Bounds on the magnetization curve of the spin-1/2 Heisenberg antiferromagnet on a modulated hyperoctagon lattice, J = (1, 3/4, 2/3)

Spins 1/2 sit on an infinite hyperoctagon lattice with a periodic pattern of couplings. Its 3D cell has four sites (A1, A2, B1, B2), and B2(0,−1,0) is B2 shifted by (0,−1,0) cells. Each cell's six bonds form three symmetry classes:
class 1, J₁ = 1: A1–A2 (making dimers)
class 2, J₂ = 3/4: B1–B2 (making dimers)
class 3, J₃ = 2/3: A1–B1, A1–B2(0,−1,0), A2–B1(1,0,0), A2–B2(1,0,1) (making chains)
H = Σ J Sᵢ·Sⱼ − h Σ Sᶻᵢ counts each bond once, with ħ = 1. Bound the ground-state energy per site e at every h ≥ 0, and the field h* at which all spins become polarized.

Decimal bounds and ranges are rounded outwards (lower ends down, upper ends up). Gaps and the trial energy's size come from the rounded bounds.

Let c₁, c₂, c₃ be the mean of ⟨S·S⟩ over each class, and m that of ⟨Sᶻ⟩, which by site letter is m = (1/2)m(A) + (1/2)m(B). Then e = (1/4)c₁ + (3/16)c₂ + (2/3)c₃ − hm. A piece with total spin T has Tᶻ ≤ T, so any rising line under its levels, plotted against T, is an operator inequality in Tᶻ. Averaged over the piece's symmetry copies, it holds for these means in any state. S₁, S₂, … are a piece's spins as listed, and a sum of spins shares its letter with its quantum number.

The bond A1–A2 has levels −3/4, 1/4 at T = 0, 1, so c₁ ≥ max[−3/4, 2m(A) − 3/4].
The bond B1–B2 likewise gives c₂ ≥ max[−3/4, 2m(B) − 3/4].
The bond A1–B1 likewise gives c₃ ≥ max[−3/4, m(A) + m(B) − 3/4].
(a) On the three-arm star {A1, A2, B1, B2(0,−1,0)}, K = S₂+S₃+S₄ and T = S₁+K give S₁·K = (1/2)T(T+1) − (1/2)K(K+1) − 3/8. Its lowest level for each T is −3/4, −5/4, 3/4 at T = 0, 1, 2, and Tᶻ averages to 2m(A) + 2m(B). So
  c₁ + 2c₃ ≥ max[−5/4, 4m(A) + 4m(B) − 13/4].
(b) The three-arm star {B1, A1, B2, A2(−1,0,0)} has the levels of (a), and Tᶻ averages to 2m(A) + 2m(B). So
  c₂ + 2c₃ ≥ max[−5/4, 4m(A) + 4m(B) − 13/4].
(c) On the two-arm star {A1, B1, B2(0,−1,0)}, K = S₂+S₃ and T = S₁+K give S₁·K = (1/2)T(T+1) − (1/2)K(K+1) − 3/8. Its lowest level for each T is −1, 1/2 at T = 1/2, 3/2, and Tᶻ averages to m(A) + 2m(B). So
  2c₃ ≥ max[−1, (3/2)m(A) + 3m(B) − 7/4].

Minimizing e under these, with c₁ ≤ 1/4, c₂ ≤ 1/4, c₃ ≤ 1/4, |m(A)| ≤ 1/2 and |m(B)| ≤ 1/2, gives a broken line:
h | optimal c₁, c₂, c₃ | optimal m(A), m(B) | e ≥
0 to 5/24 | −3/4, −3/4, −1/4 | 0, 0 | −95/192
5/24 to 11/6 | −5/12, −5/12, −5/12 | 1/6, 1/6 | −265/576 − (1/6)h
11/6 to 9/4 | −11/20, −3/20, −7/20 | 1/10, 3/10 | −383/960 − (1/5)h
above 9/4 | 1/4, 1/4, 1/4 | 1/2, 1/2 | 53/192 − (1/2)h
As e is concave in h, and its slope is at least −1/2, only the corners need proof, each by a positive combination of the inequalities:
  h = 0: e = (5/48)c₂ + (1/4)(c₁ + 2c₃) + (1/12)(c₂ + 2c₃) ≥ −5/64 − 5/16 − 5/48 = −95/192
  h = 5/24: e = (5/96)(c₁ − 2m(A)) + (5/96)(c₂ − 2m(B)) + (19/96)(c₁ + 2c₃) + (13/96)(c₂ + 2c₃) ≥ −5/128 − 5/128 − 95/384 − 65/384 = −95/192
  h = 11/6: e = (3/16)(c₁ − 2m(A)) + (3/16)(c₂ − 2m(B)) + (13/24)(c₃ − m(A) − m(B)) + (1/16)(c₁ + 2c₃) ≥ −9/64 − 9/64 − 13/32 − 5/64 = −49/64
  h = 9/4: e = (1/4)(c₁ − 2m(A)) + (3/16)(c₂ − 2m(B)) + (1/2)(c₃ − m(A) − m(B)) + (1/24)(4c₃ − 3m(A) − 6m(B)) ≥ −3/16 − 9/64 − 3/8 − 7/48 = −163/192

Trial states give upper bounds. In the cone state the spins have azimuth 0° at A1, 180° at A2, 180° at B1, 0° at B2, advancing by 180°, 180° and 180° per cell along the axes, and one polar angle θ. So e ≤ −(53/192) sin²θ + (53/192) cos²θ − (1/2)h cos θ, which is least at cos θ = (24/53)h, up to 1.
State 1 has each class-1 bond at its lowest level with T = Tᶻ = 0, and the other spins up: c₁ = −3/4, c₂ = 1/4, c₃ = 0 and m = 1/4, so e ≤ −9/64 − (1/4)h.
State 2 has all spins up: c₁ = 1/4, c₂ = 1/4, c₃ = 1/4 and m = 1/2, so e ≤ 53/192 − (1/2)h.

The pieces are added one at a time below. Gaps are relative to 0.276, the size of the trial energy at h = 0. The last column is what the inequalities allow once e is at most the trial energy, before that is rounded.
h | e ≥ from bonds | with (a) | with (b) | with (c) | e ≤ | gap | m over its saturated value
0 | −0.829 | −0.579 | −0.495 | −0.495 | −0.276 (cone) | 79% | ≤ 0.51
0.5 | −0.829 | −0.599 | −0.544 | −0.544 | −0.304 (cone) | 87% | ≤ 0.63
1 | −0.829 | −0.662 | −0.627 | −0.627 | −0.390 (state 1) | 86% | ≤ 0.74
1.5 | −0.829 | −0.724 | −0.711 | −0.711 | −0.530 (cone) | 66% | 0.05 to 0.85
2 | −0.829 | −0.808 | −0.808 | −0.799 | −0.728 (cone) | 26% | 0.26 to 0.97

Above h = 9/4 the lower bound equals the polarized state's energy, so h* ≤ 9/4. The cone is lower than that state up to h = 53/24. Small tilts εu, with u = 5, −5, −4, 4 on A1, A2, B1, B2 and reversed with each step along the first, second or third axis, do better. As Σ(uᵢ − uⱼ)² is 100, 64 and 324 by class, they change a cell's energy by ε²/2 times hΣSᵢuᵢ² − ΣJSᵢSⱼ(uᵢ − uⱼ)² = 41h − 91, which is negative for h < 91/41. So 2.219 ≤ h* ≤ 2.250.